Three qubits on a chain with ZZ coupling, and one mode with anisotropic coupling

With Pauli matrices X, Y, Z and an untruncated oscillator a, in units of a's quantum,
H = 0.25(Z₁ + Z₂) + 0.5Z₃ + 0.25(Z₁Z₂ + Z₂Z₃) + a†a + [(0.8(X₁ + X₂ + X₃) + 0.4i(Y₁ + Y₂ + Y₃))a† + h.c.].
Bound the ground energy E from below, by sums of squares and by constraints on the ground state's moments.

Bounds are rounded outwards (lower ones down, upper ones up). Gaps and percentages come from the printed numbers, unless stated otherwise.

H is real and commutes with Z₁Z₂Z₃(−1)^(a†a). A Ritz state with up to 25 quanta gives E ≤ −5.90094, which is S ≈ 4.90 below the uncoupled level at −1.000. Dropping the square A†A with A = 0.8(X₁ + X₂ + X₃) + 0.4i(Y₁ + Y₂ + Y₃) + a leaves −2.4 + 0.89(Z₁ + Z₂) + 1.14Z₃ − 1.28(X₁X₂ + X₁X₃ + X₂X₃) − 0.32(Y₁Y₂ + Y₁Y₃ + Y₂Y₃) + 0.25(Z₁Z₂ + Z₂Z₃), so E ≥ −7.1124, a gap of 0.25 S.

Any other squares A†A may be dropped too, if what remains acts on the qubits alone. Letting A combine a, a† and qubit operators of the same symmetry gives −5.9634, closing 95% of that gap. Further terms in A, the best pair first, with the runners-up in brackets:
Z₁a and Z₁a†: −5.9343, 97% closed (in their place, the pair with Z₃a would reach about −5.9346 and that with Z₂a −5.9381).
X₁X₃a and X₁X₃a†: −5.9137, 99% closed (in their place, the pair with iY₁X₃a would reach about −5.9137 and that with X₁X₂a −5.9151).
X₁Z₂X₃a and X₁Z₂X₃a†: −5.9084, 99% closed (in their place, the pair with iX₁Y₃a would reach about −5.9085 and that with Z₃a −5.9085).

Pruned and rounded, such a certificate is H = R + Σ Qᵢⱼvᵢ†vⱼ, with Q positive semidefinite and given by its lower triangle:
v = (X₁, iY₁, X₂, iY₂, X₃, iY₃, X₁Z₂, Z₁X₂, X₁Z₃, a, a†),
Q = [0.728; −0.146, 0.263; 0.634, 0.017, 0.645; −0.077, 0.234, 0.069, 0.216; 0.647, −0.007, 0.642, 0.048, 0.645; −0.212, 0.287, −0.033, 0.253, −0.059, 0.321; 0.163, −0.288, −0.017, −0.258, 0.01, −0.317, 0.32; 0.113, −0.199, −0.012, −0.178, 0.007, −0.219, 0.22, 0.154; 0.202, −0.356, −0.021, −0.319, 0.012, −0.392, 0.393, 0.272, 0.489; 0.536, 0.201, 0.661, 0.234, 0.642, 0.169, −0.22, −0.152, −0.272, 0.81; 0.264, −0.199, 0.139, −0.166, 0.158, −0.231, 0.22, 0.152, 0.272, 0, 0.19].
Expanding reproduces H's terms with oscillators, here up to adjoints:
X₁a: 0.536 + 0.264 = 0.8
iY₁a: −0.201 − 0.199 = −0.4
X₂a: 0.661 + 0.139 = 0.8
iY₂a: −0.234 − 0.166 = −0.4
X₃a: 0.642 + 0.158 = 0.8
iY₃a: −0.169 − 0.231 = −0.4
a†a: 0.81 + 0.19 = 1
X₁Z₂a: −0.22 + 0.22 = 0
Z₁X₂a: −0.152 + 0.152 = 0
X₁Z₃a: −0.272 + 0.272 = 0
What remains is R = −3.971 − 0.018Z₁ + 0.062Z₂ − 0.022Z₃ − 0.354X₁X₂ − 0.908Y₁Y₂ − 0.682Z₁Z₂ − 0.51X₁X₃ − 0.574Y₁Y₃ − 0.712Z₁Z₃ − 1.284X₂X₃ − 0.506Y₂Y₃ − 0.536Z₂Z₃ + 0.042X₁X₂Z₃ − 0.02X₁Z₂X₃ − 0.014Z₁X₂X₃, whose lowest eigenvalue gives E ≥ −6.141. This short version closes 80% of the first gap.

Allowing every A that is linear in the oscillator is the same as minimizing ⟨H⟩ over moments of degree 2 with all ⟨A†A⟩ ≥ 0, and gives −5.9048. An eigenstate also has ⟨[H, O]⟩ = 0, which that optimum violates. Of the most violated cases, these four gain most, with shares from unrounded bounds:
[H, Y₁X₂Y₃a] = −0.4i(Y₁X₂ + X₂Y₃) − 0.8Y₁Y₃ + 0.8i(Y₁X₂Z₃ + Z₁X₂Y₃) + 0.4Y₁Z₂Y₃ − 0.5i(X₁X₂Y₃a − Y₁Y₂Y₃a) − iY₁X₂X₃a − Y₁X₂Y₃a + 1.6i(Y₁X₂Z₃a² + Y₁X₂Z₃a†a + Z₁X₂Y₃a² + Z₁X₂Y₃a†a) − 0.8(Y₁Z₂Y₃a² − Y₁Z₂Y₃a†a) has the mean 0.032. Imposed alone, it closes 1.5% of what is left.
[H, X₁Y₂Y₃a] = −0.4i(X₁Y₂ + X₁Y₃) − 0.8Y₂Y₃ + 0.8i(X₁Y₂Z₃ + X₁Z₂Y₃) + 0.4Z₁Y₂Y₃ − 0.5i(X₁X₂Y₃a − Y₁Y₂Y₃a) − iX₁Y₂X₃a − X₁Y₂Y₃a + 1.6i(X₁Y₂Z₃a² + X₁Y₂Z₃a†a + X₁Z₂Y₃a² + X₁Z₂Y₃a†a) − 0.8(Z₁Y₂Y₃a² − Z₁Y₂Y₃a†a) has the mean 0.032. Imposed alone, it closes 1.5% of what is left.
[H, Y₁Y₂X₃a] = −0.8Y₁Y₂ − 0.4i(Y₁X₃ + Y₂X₃) + 0.4Y₁Y₂Z₃ + 0.8i(Y₁Z₂X₃ + Z₁Y₂X₃) − 0.5i(X₁Y₂X₃a + Y₁X₂X₃a) − Y₁Y₂X₃a + iY₁Y₂Y₃a − 0.8(Y₁Y₂Z₃a² − Y₁Y₂Z₃a†a) + 1.6i(Y₁Z₂X₃a² + Y₁Z₂X₃a†a + Z₁Y₂X₃a² + Z₁Y₂X₃a†a) has the mean 0.030. Imposed alone, it closes 1.3% of what is left.
[H, Z₁X₃a] = −0.8Z₁ − 0.4(X₁X₃ − Z₁Z₃) − 0.8iY₁X₃ − 0.8Z₁X₂X₃ − 0.4iZ₁Y₂X₃ − Z₁X₃a + iZ₁Y₃a + 0.5iZ₁Z₂Y₃a + 0.8(X₁X₃a² − X₁X₃a†a − Z₁Z₃a² + Z₁Z₃a†a) − 1.6i(Y₁X₃a² + Y₁X₃a†a) has the mean 0.022. Imposed alone, it closes 1.3% of what is left.
A ground state has ⟨O†[H, O]⟩ ≥ 0 as well, since O cannot lower its energy. One case limits the fourth moment:
O = a²: ⟨1.6(X₁a†²a + X₂a†²a + X₃a†²a) + 0.8i(Y₁a†²a + Y₂a†²a + Y₃a†²a) + 2a†²a²⟩ ≤ 0.

In the table O runs over the products whose commutator fits the degree, and ⟨Oᵢ†[H, Oⱼ]⟩ is a positive matrix. A row keeps the bound from a subset of its constraints if that came out higher.
constraints | moments | lower bound | gap/S | time
degree 2: squares | 103 | −5.9048 | 7.9e-4 | 30 ms
and [H, O] | 103 | −5.90168 | 1.5e-4 | 40 ms
and O†[H, O] | 103 | −5.90160 | 1.3e-4 | 0.2 s
degree 4: squares alone | 251 | −5.9048 | 7.9e-4 | 0.3 s
and O†[H, O] for O = a² | 251 | −5.9032 | 4.6e-4 | 0.2 s
and [H, O] | 251 | −5.90138 | 9.0e-5 | 0.3 s
and O†[H, O] | 251 | −5.90138* | 9.0e-5 | 5 s
*Proved, but the solver was too inaccurate to tell whether these constraints give more.
Squares of degree 4 alone gain nothing, as their quartic terms cannot cancel. The solver's residuals are bounded with the ground state's ‖aᵏψ‖ ≤ 3.6ᵏ, which follows from taking those powers for O.

With ⟨H⟩ held below the Ritz bound, the sixth row encloses these moments of the equal mixture of ground states:
moment | first row's optimum (uncertified) | proved
⟨Z₁⟩ | −0.085 | [−0.0844, −0.0834]
⟨Z₂⟩ | −0.073 | [−0.0722, −0.0711]
⟨Z₃⟩ | −0.151 | [−0.1504, −0.1494]
⟨Z₁Z₂⟩ | −0.025 | [−0.0263, −0.0254]
⟨Z₂Z₃⟩ | −0.019 | [−0.0199, −0.0191]
⟨X₁a⟩ | −2.339 | [−2.344, −2.336]
⟨iY₁a⟩ | 0.070 | [0.064, 0.067]
⟨X₂a⟩ | −2.340 | [−2.345, −2.337]
⟨iY₂a⟩ | 0.069 | [0.063, 0.066]